Building a superpotential for a sum of two powers, one function at a time

In the continuum in three dimensions, H = −∇² + V(r) (ħ = 1, mass ½), with V(r) = √r − 0.2/r. Bound the lowest level E with ℓ = 0 and with ℓ = 1 by factorizing H. Errors are relative to the kinetic energy.

Bounds are rounded outwards (lower ones down, upper ones up). Errors come from the printed numbers, unless stated otherwise.

For ℓ = 0 and any φ(r), let A = d/dr − 1/r + φ. On reduced radial functions H = A†A + L, where L = V + φ′ + 2φ/r − φ², so E ≥ inf L (Barta), as A†A ≥ 0. If the solution of Au = 0 has a finite norm and energy, it gives the upper bound ⟨L⟩. Maximizing inf L is a convex problem. Of 28 candidate terms, each step adds the one that does best and can be rounded and proved in interval arithmetic, with near ties going to the shorter formula. A few of the others, picked by rank, are compared with it, using unrounded and uncertified optima. The tables give each step's bounds, L at a few radii, and the time to round and prove the lower bound. Errors are measured from the middle of the node count's interval.

1. Alone, a constant leaves an error of 44%. Using 1/(5 + r) instead would make it 1.5 times as large, and using e^(−0.2r) instead would make it 1.6 times as large. With φ = 0.6, L = 1/r − 0.36 + √r ≥ 1.529, tightest at r ≈ 1.6. Here u = r exp(−0.6r).
2. Adding 1/(5 + r) removes 97% of the error. That gain would be 93% as large with r/√(25 + r²), 86% with r e^(−0.04r²) and under 1% with 1/r. With φ = 1.77 − 7.98/(5 + r), L = 3.34/r − 3.1329 + √r − 15.96/(r(5 + r)) + 28.2492/(5 + r) − 55.7004/(5 + r)² ≥ 1.7078, tightest at r ≈ 1.1 and 3.3. Here u = r (5 + r)^(7.98) exp(−1.77r).
3. Adding r e^(−r) removes 79% of the error. That gain would be 90% as large with e^(−2r), 41% with r e^(−0.25r²) and under 1% with 1/r. With φ = 1.82 − 8.49/(5 + r) + 0.0713r e^(−r), L = 3.44/r − 3.3124 + √r − 16.98/(r(5 + r)) + 30.9036/(5 + r) − 63.5901/(5 + r)² + 0.2139e^(−r) − 0.330832r e^(−r) + 1.210674r e^(−r)/(5 + r) − 0.00508369r²e^(−2r) ≥ 1.7117, tightest at r ≈ 0.64 and 2.5.
4. Adding r/(0.25 + r²) removes 64% of the error. That gain would be 98% as large with r e^(−2r). With φ = 1.838 − 8.664/(5 + r) + 0.081r e^(−r) + 0.00853r/(0.25 + r²), φ′ = 8.664/(5 + r)² + 0.081(1 − r)e^(−r) − 0.03412(1 + 2r)(2r − 1)/(1 + 4r²)² and L ≥ 1.71235, tightest at r ≈ 0.88 and 2.6.
5. Adding r e^(−0.04r²) removes 50% of the error. That gain would be 92% as large with r e^(−0.2r). With φ = 1.856 − 8.75/(5 + r) + 0.0816r e^(−r) + 0.00716r/(0.25 + r²) − 0.003r e^(−0.04r²), φ′ = 8.75/(5 + r)² + 0.0816(1 − r)e^(−r) − 0.02864(1 + 2r)(2r − 1)/(1 + 4r²)² + 0.00012(2r² − 25)e^(−0.04r²) and L ≥ 1.71253, tightest at r ≈ 0.71, 1.8 and 3.8.

A validated node count gives 1.712707805 < E < 1.712707806, with a kinetic energy near 0.418.
step | lower | error | upper | error | L(0.3) | L(1.1) | L(2) | L(3.2) | L(5) | time
1 | 1.529 | 44% | 1.757 | 11% | 3.521 | 1.598 | 1.554 | 1.741 | 2.076 | 3 ms
2 | 1.7078 | 1.2% | 1.712770 | 0.015% | 1.8575 | 1.7078 | 1.7102 | 1.7081 | 1.7199 | 20 ms
3 | 1.7117 | 0.24% | 1.7127134 | 0.0013% | 1.7253 | 1.7124 | 1.7118 | 1.7121 | 1.7209 | 40 ms
4 | 1.71235 | 0.086% | 1.7127104 | 0.00062% | 1.71636 | 1.71241 | 1.71236 | 1.71242 | 1.71799 | 80 ms
5 | 1.71253 | 0.043% | 1.71270843 | 0.00015% | 1.71363 | 1.71269 | 1.71255 | 1.71264 | 1.71434 | 0.2 s

Refitting without one term multiplies the final unrounded error by 190 (a constant), 180 (1/(5 + r)), 14 (r e^(−r)), 2.7 (r/(0.25 + r²)) and 2.1 (r e^(−0.04r²)). At step 5 the dual optimum (uncertified), the lowest-energy distribution that these terms can't rule out, puts probabilities 0.005, 0.146, 0.599 and 0.250 at r ≈ 0.181, 0.710, 1.82 and 3.77. Its ⟨r⟩ ≈ 2.14 and ⟨V⟩ ≈ 1.29 compare with the true 2.14 and 1.30.

For ℓ = 1, L = V + φ′ + 4φ/r − φ².

1. Alone, a constant leaves an error of 26%. Using 1/(10 + r) instead would make it 1.4 times as large, and using e^(−0.1r) instead would make it 1.5 times as large. With φ = 0.7, L = 2.6/r − 0.49 + √r ≥ 2.108, tightest at r ≈ 3.0. Here u = r² exp(−0.7r).
2. Adding e^(−0.2r) removes 98% of the error. That gain would be 98% as large with r e^(−0.1r). With φ = 1.264 − 1.114e^(−0.2r), L = 4.856/r − 1.597696 + √r − 4.456e^(−0.2r)/r + 3.038992e^(−0.2r) − 1.240996e^(−0.4r) ≥ 2.2305, tightest at r ≈ 2.0 and 4.3. Here u = r² exp(−1.264r − 5.57e^(−0.2r)).
3. Adding r e^(−0.01r²) removes 49% of the error. That gain would be 77% as large with r/(100 + r²). With φ = 1.56 − 1.427e^(−0.2r) − 0.0452r e^(−0.01r²), L = 6.04/r − 2.4336 + √r − 0.226e^(−0.01r²) + 0.141024r e^(−0.01r²) + 0.000904r²e^(−0.01r²) − 0.00204304r²e^(−0.02r²) − 5.708e^(−0.2r)/r + 4.73764e^(−0.2r) − 0.1290008r e^(−0.01r(20 + r)) − 2.036329e^(−0.4r) ≥ 2.2318, tightest at r ≈ 2.0 and 4.1.

A validated node count gives 2.23317759 < E < 2.23317760, with a kinetic energy near 0.488.
step | lower | error | upper | error | L(0.9) | L(2.1) | L(3.3) | L(4.7) | L(7) | time
1 | 2.108 | 26% | 2.264 | 6.3% | 3.348 | 2.197 | 2.114 | 2.231 | 2.527 | 5 ms
2 | 2.2305 | 0.55% | 2.233224 | 0.0095% | 2.2836 | 2.2306 | 2.2317 | 2.2308 | 2.2587 | 30 ms
3 | 2.2318 | 0.28% | 2.2331867 | 0.0019% | 2.2699 | 2.2319 | 2.2323 | 2.2323 | 2.2378 | 60 ms

At step 3 the dual optimum (uncertified), the lowest-energy distribution that these terms can't rule out, puts probabilities 0.384, 0.611 and 0.005 at r ≈ 1.94, 4.25 and 11.9. Its ⟨r⟩ ≈ 3.40 and ⟨V⟩ ≈ 1.74 compare with the true 3.40 and 1.75.

These factorizations alone put the excitation energy between 0.5190 and 0.5207.